Two electrons in an oblate quantum dot

Two electrons in a trap with frequencies 1, 1 and 2 have the relative Hamiltonian H = p² + ¼[x² + y² + 4z²] + λ/r on ℝ³, in oscillator units, with λ = 4. E₁ ≤ E₂ ≤ … are its singlet levels that are even in z, with angular momentum 2 about that axis.

Bounds, including ρ, are rounded outwards (lower ones down, upper ones up). Gaps come from the printed numbers.

At λ = 0, the levels 2(i + ½) + (j + 1), with i even and j = 2, 4, …, begin with 4 at (0, 2), 6 at (0, 4), 8 at (0, 6), 8 at (2, 2) and 10 at (0, 8). The tangent 4/r ≥ 6/2.83 − 2r²/2.83³ takes 0.3530 off each squared trap frequency, leaving modes 1.9097 and 0.8044. So E₁ ≥ 5.488 from 2.1201 + 0.5 × 1.9097 + 3 × 0.8044 and E₂ ≥ 7.096 from 2.1201 + 0.5 × 1.9097 + 5 × 0.8044.

Trial functions are rᵏ Y(l, m = 2) exp(−0.35r²), with θ the angle from the z axis and |l| ≤ k ≤ D. H sends rᵏ to [l(l + 1) − k(k + 1)]rᵏ⁻² + λrᵏ⁻¹ + (1.4k + 2.1)rᵏ + (−0.24 + 0.75 cos²θ)rᵏ⁺², and between l = 2, 4 and 6, cos²θ has diagonal 1/7, 31/77, 5/11 and couplings √(4/147) and √(224/4719).

Levels rise with λ, and if Eₙ₊₁ ≥ ρ, a state with mean η < ρ and variance σ² proves Eₙ ≥ η − σ²/(ρ − η). So start from E₅ ≥ 10, and raise λ while the Ritz value of E₄ (D = 28) stays under that.
λ | Ritz values just below η | η − σ²/(ρ − η) | from here on
4 | 5.66, 7.53, 9.40 | 9.4879 − (1.5×10⁻¹¹)/(10 − 9.4879) | E₄ ≥ 9.487
4 | 5.66, 7.53 | 9.4002 − (1.2×10⁻¹¹)/(9.487 − 9.4002) | E₃ ≥ 9.4

At λ = 4, take ρ = 9.4. On the lowest two Ritz vectors, each negative eigenvalue μ of H − ρ against (H − ρ)² gives one of Lehmann's lower bounds ρ + 1/μ, from E₂ down. E₁'s gap is relative to its Coulomb shift 1.66.
D | functions | E₂ | E₁ | σ² for E₁ | gap | time
4 | 4 | [6.49, 8.29] | [5.48, 5.73] | 0.30 | 15% | 7 ms
6 | 9 | [7.29, 7.67] | [5.647, 5.662] | 0.044 | 0.90% | 8 ms
8 | 16 | [7.482, 7.550] | [5.6549, 5.6562] | 0.0041 | 0.078% | 10 ms
12 | 36 | [7.53302, 7.53378] | [5.6557293, 5.6557345] | 1.9×10⁻⁵ | 0.00031% | 20 ms
16 | 64 | [7.5336725, 7.5336766] | [5.655733195, 5.655733211] | 5.7×10⁻⁸ | 9.6×10⁻⁷% | 30 ms
For E₁ alone, ρ = 7.096 would have served too. E₁'s trial state has weights 0.9213, 0.0732, 0.0052, 0.0003 in l = 2, 4, 6, 8, and under 0.0001 in each other l.